The best order of 6 unequal ions on a ring

6 classical particles move on a circle of radius 1: 3 of kind A (charge q = 1), 1 of kind B (charge q = 2), 1 of kind C (charge q = 4) and 1 of kind D (charge q = 9). A pair at chord distance r adds qq′/r. Find the order in the ground state, and enclose its energy E₀.

Bounds, including the cost of other orders, are rounded outwards (lower ones down, upper ones up), and the closest rival's energy down and its slack up. Percentages come from the printed bounds.

Clusters first. Each pair is best off diametrically opposite, which gives AA 3 × 0.5, AB 3 × 1, AC 3 × 2, AD 3 × 4.5, BC 1 × 4, BD 1 × 9, CD 1 × 18. So E₀ ≥ 55. The sum of a triple's three such pair energies has the minimum (certified as below) AAA 1.732 (×1), AAB 2.859 (×3), AAC 5.032 (×3), AAD 10.305 (×3), ABC 7.859 (×3), ABD 15.824 (×3), ACD 26.573 (×3), BCD 34.671 (×1). Each pair lies in 4 triples, and dividing the total by 4 gives E₀ ≥ 60.43. The 15 clusters of 4, divided by 6, give 64.80. The 6 clusters of 5, divided by 4, give 68.67.

In a fixed cyclic order a pair's angle θ stays between 0 and 2π, and with r = 2 sin(θ/2) its energy has a second derivative of at least (1/8)qq′. Under shifts δ with Σqδ = 0, the pairs' Taylor terms ½ × (1/8)qq′(δ − δ′)² add up to (9/8)Σqδ², as Σq = 18. So trial angles with net torques G (per radian) bound their whole order by E ≥ E_trial − Σ (2/9)G²/q. Take AACBAD at 0, 34.4, 89.6, 156.1, 200.1, 280.4 degrees. For each later particle, a row gives the distance, the pair energy and the torque on that particle, each calculated from the angles.
A₁ | 0.5914, 1.690857, 2.7311 | 1.4093, 2.838352, 1.4291 | 1.9567, 1.022151, 0.1082 | 1.9693, 0.507792, −0.045 | 1.2802, 7.030045, −4.2189
A₂ | 0.9266, 4.316894, 4.1287 | 1.7467, 1.14502, 0.3193 | 1.9844, 0.503919, 0.0316 | 1.6773, 5.365635, −1.7422
C₃ | 1.0966, 7.295366, 5.5636 | 1.6433, 2.434136, 0.8443 | 1.9911, 18.080241, −0.8545
B₄ | 0.7492, 2.669467, 3.3036 | 1.7683, 10.178996, 2.6891
A₅ | 1.2896, 6.979007, 4.1366
particle | G | slack
A₁ | −0.0045 | 4.5×10⁻⁶
A₂ | −0.0063 | 8.8×10⁻⁶
C₃ | 0.0044 | 1.1×10⁻⁶
B₄ | −0.0016 | 2.8×10⁻⁷
A₅ | −0.0021 | 9.8×10⁻⁷
D₆ | 0.0101 | 2.5×10⁻⁶
The rows' pair energies sum to 13.089197 + 11.331468 + 27.809743 + 12.848463 + 6.979007. The minimum for AACBAD is therefore in [72.05785, 72.05788].

trial for AACBAD | lower | upper | gap/E₀
equal spacing | 56 | 75 | 26%
equilibrium rounded to 5° | 72.015 | 72.066 | 0.071%
equilibrium rounded to 1° | 72.043 | 72.061 | 0.025%
equilibrium rounded to 0.1° | 72.057858 | 72.057877 | 2.6×10⁻⁵%
Measured from the final upper bound, the cluster bounds leave 24%, 16%, 10% and 4.7%.

The closest rival, ABACAD, taken at 0, 43, 85, 139, 198, 280, has the torques −0.0547, 0.0721, −0.1842, 0.175, −0.084, 0.0757, so it can't go below its energy less its slack, 72.1088 − 0.0122 = 72.0966. Certifying all 10 orders (up to rotation and reflection) at their equilibria, in interval arithmetic, took 0.02 s.
rank | order | spacings, each to the nearest degree | E, at least
1 | AACBAD | 34, 55, 66, 44, 80, 80 | 72.057873
2 | ABACAD | 43, 42, 55, 59, 82, 80 | 72.1076
3 | AACABD | 34, 55, 55, 43, 93, 80 | 72.1311
4 | AABCAD | 33, 41, 66, 59, 82, 79 | 72.1498
5 | AAACBD | 33, 32, 54, 68, 95, 78 | 72.251
6 | AABDAC | 32, 41, 92, 82, 58, 54 | 72.255
7 | AABACD | 33, 40, 41, 55, 113, 78 | 72.483
8 | AABADC | 32, 40, 43, 79, 113, 54 | 72.516
9 | AAABCD | 32, 31, 40, 66, 113, 78 | 72.576
10 | AAABDC | 31, 31, 40, 92, 113, 53 | 72.690
The first equilibrium's energy is at most 72.057874. So 72.057873 ≤ E₀ ≤ 72.057874, and the ground state is AACBAD. Any inequivalent order costs at least 0.049 more, about 0.068% of E₀.